Proving Temple's hypothesis for ¹Σ⁺, ³Σ⁺ and ³Π in BeH₃⁵⁺ (line with spacings R, 2R and R, R = 1.25 bohr)

Two electrons move in the continuum around fixed nuclei: H(1), Be, H(2) and H(3) lie on a line in that order, with spacings R, 2R and R, where R = 1.25. In atomic units Ĥ = h₁ + h₂ + 1/r₁₂, with h = −∇²/2 − 1/r_H(1) − 4/r_Be − 1/r_H(2) − 1/r_H(3). Energies omit the nuclear repulsion, 1/1.25 + 4/1.25 + 4/2.5 + 1/3.75 + 4/3.75 + 1/5 ≈ 7.133. The point group is C∞v, of whose rotations about the z axis only multiples of 45° are used to sort the states. In each of the sectors ¹Σ⁺ (totally symmetric), ³Σ⁺ and ³Π (transforming like x), the levels are E₀ ≤ E₁ ≤ …, with each multiplet counted once. How much repulsion must a bound on E₁ keep for Temple's inequality to bound E₀?

Bounds are rounded outwards (lower ones and ρ down, upper ones up). Gaps and widths come from the printed numbers, and the gaps are rounded up.

For a normalized ψ of K symmetrized correlated Gaussians, λ = ⟨Ĥ⟩ is an upper bound and r = (Ĥ − λ)ψ is the residual. If λ < ρ ≤ E₁, then (Ĥ − E₀)(Ĥ − ρ) ≥ 0, which gives Temple's E₀ ≥ λ − ‖r‖²/(ρ − λ). Even with half its kinetic energy, h is certified to stay above −19.8. So with T the electrons' kinetic energy and any s > 0, Ĥ + c ≥ (T + s)/2 for c = 39.6 + s/2. Dividing the product by Ĥ + c discounts the residual's short wavelengths, and gives the weighted bound E₀ ≥ λ − μ(ρ + c)/(ρ − λ) for a certified μ ≥ 2⟨r|(T + s)⁻¹|r⟩. Both norms are rounded up far enough to cover the rounding of λ.

The states of h below −1.48 are counted by the eigenvalues above 1 of its Birman–Schwinger kernel. Expanding that in 1540 Sturmians, with a bound on the rest, shows that eigenvalue number 19 is at most 0.95, so there are only 18: 8×σ + 4×π + δ. Gaussian orbitals |i⟩ approximate those, and 7×σ + 3×π + δ more, marked °, allow for correlation. Bounds on their residuals prove h ≥ Σ eᵢ|i⟩⟨i| − 1.48(1 − P), where P projects on all 33. These are the main ones used below, with their radius about the centre of charge, their mean inverse distance from each kind of centre (which shows where they sit) and their e:

orbital | √⟨r²⟩ | ⟨1/r_H(1)⟩ | ⟨1/r_Be⟩ | ⟨1/r_H(2)⟩ | ⟨1/r_H(3)⟩ | e
1σ | 0.842 | 0.81 | 4.00 | 0.40 | 0.27 | −9.471
2σ | 1.79 | 1.43 | 1.06 | 0.33 | 0.23 | −3.790
3σ | 1.49 | 0.47 | 0.91 | 0.70 | 0.40 | −3.381
1π | 1.47 | 0.67 | 1.06 | 0.38 | 0.26 | −3.290
4σ | 2.3 | 0.33 | 0.55 | 1.09 | 0.84 | −2.804
5σ | 2.4 | 0.67 | 0.57 | 0.46 | 0.47 | −2.127
2π | 2.2 | 0.45 | 0.51 | 0.51 | 0.36 | −2.094
6σ | 3.0 | 0.53 | 0.55 | 0.43 | 0.52 | −1.897
3π | 2.9 | 0.48 | 0.55 | 0.31 | 0.24 | −1.808
7σ | 3.1 | 0.40 | 0.54 | 0.36 | 0.38 | −1.770
4π | 3.0 | 0.35 | 0.39 | 0.45 | 0.42 | −1.547
9σ° | 2.3 | 0.71 | 0.92 | 0.43 | 0.32 | −0.925
5π° | 2.6 | 0.54 | 0.76 | 0.32 | 0.24 | −0.851
6π° | 1.8 | 0.75 | 1.10 | 0.38 | 0.26 | −0.634
12σ° | 2.4 | 0.92 | 1.38 | 0.36 | 0.25 | −0.591

Without repulsion a configuration has its bare energy, the sum of its e. A state with an electron outside P is only known to lie above −9.471 − 1.48 = −10.951, a ceiling on every bound from these orbitals. Bazley's projection restores part of the repulsion: by Cauchy–Schwarz, 1/r₁₂ is at least the operator that is (Q r₁₂ Q)⁻¹ on a set Q of configurations and 0 elsewhere, so that replacement lowers every level. A bound is set either by an eigenvalue of the matrix inside Q or by something left outside. Q starts from the lowest two configurations. Each later step adds the lowest one outside if that holds the bound down, and otherwise the one that gains most at that step. The first few give a certificate: with their bare energies D on a diagonal and a rounded matrix M ≥ Q r₁₂ Q, completing squares in D + M⁻¹ − x leaves as many negative ones as there are eigenvalues below x. That is done with the exact M⁻¹ and shown rounded, without terms under 0.0005, and rounding M and x can leave it a little below the table's row for the same configurations. The conclusions use each table's last row, and not these short certificates. Each table also shows how far below λ the two bounds on E₀ fall with that ρ, rounded up.

¹Σ⁺ has 15·16/2 (σ⊗σ) + 7·8/2 (π⊗π) + 2·3/2 (δ⊗δ) = 151 configurations. With K = 128 (17 s), λ = −16.5952206, ‖r‖² = 1.27, s = 10, c = 44.6 and μ = 2.11×10⁻⁶.

added to Q | its bare energy | ρ set by | ρ | ρ − λ | Temple gap | weighted gap
nothing |  | 1σ 2σ | −13.261 | 3.3342206 | 0.381 | 0.0000199
(1σ)² | −9.471 − 9.471 = −18.942 | 1σ 2σ | −13.261 | 3.3342206 | 0.381 | 0.0000199
1σ 2σ | −9.471 − 3.790 = −13.261 | 1σ 3σ | −12.852 | 3.7432206 | 0.340 | 0.0000179
1σ 3σ | −9.471 − 3.381 = −12.852 | Q's matrix | −12.433 | 4.1622206 | 0.306 | 0.0000164
1σ 6σ | −9.471 − 1.897 = −11.368 | Q's matrix | −12.412 | 4.1832206 | 0.304 | 0.0000163
1σ 12σ° | −9.471 − 0.591 = −10.062 | Q's matrix | −12.388 | 4.2072206 | 0.302 | 0.0000162
1σ 7σ | −9.471 − 1.770 = −11.241 | Q's matrix | −12.380 | 4.2152206 | 0.302 | 0.0000162
all 151 |  | Q's matrix | −12.320 | 4.2752206 | 0.298 | 0.0000160

Dropping the repulsion already gives ρ > λ. For the first three, with x = −12.434:

rows of M | rows of M⁻¹, to four decimals | diagonal of D + M⁻¹ − x
0.548  −0.081  −0.133 | 1.8795  0.1232  0.1503 | −4.6285
−0.081  1.224  0.010 | 0.1232  0.8251  0.0049 | −0.0019
−0.133  0.010  1.655 | 0.1503  0.0049  0.6163 | 0.1983

The quadratic form is about −4.629(v₁ − 0.027v₂ − 0.032v₃)² + 0.203(v₃ + 0.044v₂)² + 0.0010v₂². Outside Q nothing is below 1σ 4σ at −12.275, so E₁ ≥ −12.434, against the table's −12.433.

³Σ⁺ has 15·14/2 (σ⊗σ) + 7·6/2 (π⊗π) + 2·1/2 (δ⊗δ) = 127 configurations. With K = 256 (52 s), λ = −12.39187, ‖r‖² = 1.03, s = 10, c = 44.6 and μ = 1.20×10⁻⁵.

added to Q | its bare energy | ρ set by | ρ | ρ − λ | Temple gap | weighted gap
nothing |  | 1σ 3σ | −12.852 | −0.46013 | no bound | no bound
1σ 2σ | −9.471 − 3.790 = −13.261 | Q's matrix | −12.486 | −0.09413 | no bound | no bound
1σ 3σ | −9.471 − 3.381 = −12.852 | 1σ 4σ | −12.275 | 0.11687 | 8.82 | 0.00332
1σ 4σ | −9.471 − 2.804 = −12.275 | Q's matrix | −12.258 | 0.13387 | 7.70 | 0.00290
1σ 7σ | −9.471 − 1.770 = −11.241 | Q's matrix | −12.252 | 0.13987 | 7.37 | 0.00278
1σ 9σ° | −9.471 − 0.925 = −10.396 | Q's matrix | −12.248 | 0.14387 | 7.16 | 0.00270
1σ 5σ | −9.471 − 2.127 = −11.598 | Q's matrix | −12.245 | 0.14687 | 7.02 | 0.00265
all 127 |  | Q's matrix | −12.227 | 0.16487 | 6.25 | 0.00236

In this order it takes two configurations to lift ρ above λ. For the first three, with x = −12.259:

rows of M | rows of M⁻¹, to four decimals | diagonal of D + M⁻¹ − x
1.291  −0.003  0.141 | 0.7794  −0.0127  −0.0442 | −0.2226
−0.003  1.680  −0.535 | −0.0127  0.6365  0.1296 | 0.0435
0.141  −0.535  2.641 | −0.0442  0.1296  0.4073 | 0.3913

The quadratic form is about 0.391(v₃ − 0.113v₁ + 0.331v₂)² − 0.228(v₁ − 0.009v₂)² + 0.0006v₂². Outside Q nothing is below 1σ 5σ at −11.598, so E₁ ≥ −12.259, against the table's −12.258.

³Π has 15·7 (σ⊗π) + 7·2 (π⊗δ) = 119 configurations. With K = 256 (86 s), λ = −11.869814, ‖r‖² = 1.33, s = 10, c = 44.6 and μ = 1.52×10⁻⁵. This ψ also reaches ³Φ, which Bazley's bound puts above −10.951.

added to Q | its bare energy | ρ set by | ρ | ρ − λ | Temple gap | weighted gap
nothing |  | 1σ 2π | −11.565 | 0.304814 | 4.37 | 0.001648
1σ 1π | −9.471 − 3.290 = −12.761 | 1σ 2π | −11.565 | 0.304814 | 4.37 | 0.001648
1σ 2π | −9.471 − 2.094 = −11.565 | 1σ 3π | −11.279 | 0.590814 | 2.26 | 0.000858
1σ 3π | −9.471 − 1.808 = −11.279 | Q's matrix | −11.129 | 0.740814 | 1.80 | 0.000687
1σ 6π° | −9.471 − 0.634 = −10.105 | Q's matrix | −11.120 | 0.749814 | 1.78 | 0.000679
1σ 4π | −9.471 − 1.547 = −11.018 | Q's matrix | −11.115 | 0.754814 | 1.77 | 0.000675
1σ 5π° | −9.471 − 0.851 = −10.322 | Q's matrix | −11.112 | 0.757814 | 1.76 | 0.000672
all 119 |  | Q's matrix | −11.105 | 0.764814 | 1.74 | 0.000666

Dropping the repulsion already gives ρ > λ. For the first three, with x = −11.13:

rows of M | rows of M⁻¹, to four decimals | diagonal of D + M⁻¹ − x
1.263  −0.125  −0.347 | 0.8251  0.0315  0.1100 | −0.8059
−0.125  2.307  0.277 | 0.0315  0.4405  −0.0440 | 0.0055
−0.347  0.277  2.523 | 0.1100  −0.0440  0.4163 | 0.2673

The quadratic form is about −0.806(v₁ − 0.039v₂ − 0.137v₃)² + 0.282(v₃ − 0.141v₂)² + 0.0011v₂². Outside Q nothing is below 1σ 4π at −11.018, so E₁ ≥ −11.13, against the table's −11.129.

Below, E₀ is enclosed by λ and the smallest gap. Separate Ritz calculations bound E₁ from above. The width of E₀'s enclosure is given relative to the ionization energy (the ion's ground energy, from a separate trial function, less this level's upper bound: −9.469 + 16.595 = 7.126 for ¹Σ⁺, −9.469 + 12.391 = 2.922 for ³Σ⁺, −9.469 + 11.869 = 2.400 for ³Π).

sector | leading configurations of E₀ → E₁ (uncertified) | E₀ | width | E₁ | E₁ − E₀
¹Σ⁺ | (1σ)² (98%) → 1σ 2σ (81%) | [−16.5952366, −16.5952206] | 0.00022% | [−12.32, −12.292] | [4.275, 4.304]
³Σ⁺ | 1σ 2σ (97%) → 1σ 3σ (85%) | [−12.39423, −12.39187] | 0.081% | [−12.227, −12.220] | [0.164, 0.175]
³Π | 1σ 1π (96%) → 1σ 2π (93%) | [−11.870480, −11.869814] | 0.028% | [−11.105, −11.082] | [0.764, 0.789]

The second Ritz value of ψ's Gaussians, −12.219 in ¹Σ⁺, is above E₁ and would be a false ρ. The lowest triplet is ³Σ⁺, as the same methods give ³Π ≥ −11.870480 and at least −10.951 in every other sector.